Bose–Bose mixture on the dice lattice at filling 1/2 + 1/2

Each site of the infinite dice lattice (a triangular array of A sites, with a B site in every triangle joined to its corners) holds any number of bosons a and b, with n = n_a + n_b. An A site (1/3 of all) has 6 neighbours, and a B site has 3 neighbours.
H = −Σ_⟨ij⟩ K_ij + Σ u_i, with K_ij = a_i†a_j + ¼b_i†b_j + h.c. and u = 6n_a(n_a − 1) + 12n_b(n_b − 1) + 9n_a n_b.
Bound e, the lowest energy per site at mean density ⟨n_a⟩ = 1/2 and ⟨n_b⟩ = 1/2.

Bounds and percentage ranges are rounded outwards (lower ends down, upper ends up). Gaps and other percentages come from the printed numbers.

Anderson's bound writes H as a sum of overlapping cluster Hamiltonians h, each at least its lowest level. A chemical potential handles the density: replacing u by v = u − 1.4n_a − 3.2n_b shifts e by −2.3. Each h conserves N = Σ n, so small N can be diagonalized (levels at or near the minimum are rounded down, to certified floors). For the tail of large N, h is bounded by a sum of one-site floors, since K_ij ≤ κ_i + κ_j with κ = n_a + ¼n_b, and minimizing over the composition gives u ≥ (23/4)n² − 6n_a − 12n_b. Of the coefficients of n_a and n_b, the lower is used for n.
A bond, from A to B, has h = −K₁₂ + (1/6)v₁ + (1/3)v₂. On |0, ab⟩, |b, a⟩, |a, b⟩, |ab, 0⟩ it is [22/15, −1/4, −1, 0; −1/4, −1, 0, −1; −1, 0, −1.3, −1/4; 0, −1, −1/4, 11/15]. For N = 0…5 the lowest levels, with their (N_a, N_b), are 0, −1.357 (1, 0), −1.7391 (1, 1), −0.941 (2, 1), 0.856 (2, 2), 3.852 (3, 2). For whole n the floor is (23/24)n² − (167/60)n ≥ 5n − 15.8 on A and (23/12)n² − (319/60)n ≥ 5n − 13.7 on B, so h ≥ 5N − 29.5, which is at least 0.5 from N = 6 on. So e ≥ 2.3 + 2 × (−1.7391) ≥ −1.179.

Trial states bound e from above. The best Gutzwiller product of one-site states that was found has probabilities P(0), P(1), … ≈ 0.146, 0.738, 0.113, 0.003, <0.001, … with |⟨a⟩| = 0.67 and |⟨b⟩| = 0.36 on A, and 0.072, 0.844, 0.083, 0.001, <0.001, … with |⟨a⟩| = 0.45 and |⟨b⟩| = 0.35 on B. From its unrounded amplitudes, on-site energy 1.001 and hopping −1.336 give e ≤ −0.335. Products of clusters of 2 and 1 sites, holding 1/6 of the bonds, give −0.352. Those of 3 sites, holding 1/3 of the bonds, give −0.369.

In the table, a cluster's bonds first have equal weights within a class, each with its share of its ends. Then each u, n_a, n_b and bond gets its own weight. The chemical potential is optimized for every entry. Sectors up to the listed N are certified one by one, on symmetric states, which hold the lowest level by Perron–Frobenius. Gaps from the reweighted bounds to −0.369 are relative to T = 1.33, the size of the hopping energy in the cluster product.
clusters | sites | N ≤ | states in the largest sector | e ≥ (equal) | e ≥ (reweighted) | gap | seconds
bonds | 2 | 18 | 100 | −1.176 | −1.176 | 61% | 1
pairs of adjacent bonds | 3, 3 | 10 | 225 | −0.932 | −0.884 | 39% | 2
4-rings | 4 | 12 | 1896 | −0.792 | −0.792 | 32% | 2

At the optimum the 4-site cluster has N = 4. Thus −0.792 ≤ e ≤ −0.369, and the Gutzwiller bound is too high by 2.5% to 35% of T.

With the hopping scaled by s, using reweighted pairs of adjacent bonds:
s | e ≥ | Gutzwiller e ≤
1/4 | −0.053 | 0.000
1/2 | −0.221 | 0.000
3/4 | −0.505 | −0.064
5/4 | −1.328 | −0.710
3/2 | −1.816 | −1.142
2 | −2.875 | −2.107
As e is concave in s, the true hopping energy at s = 1 is at least (−2.875 + 0.369)/1 = −2.506 and at most (−0.369 + 0.053)/0.75 < −0.421.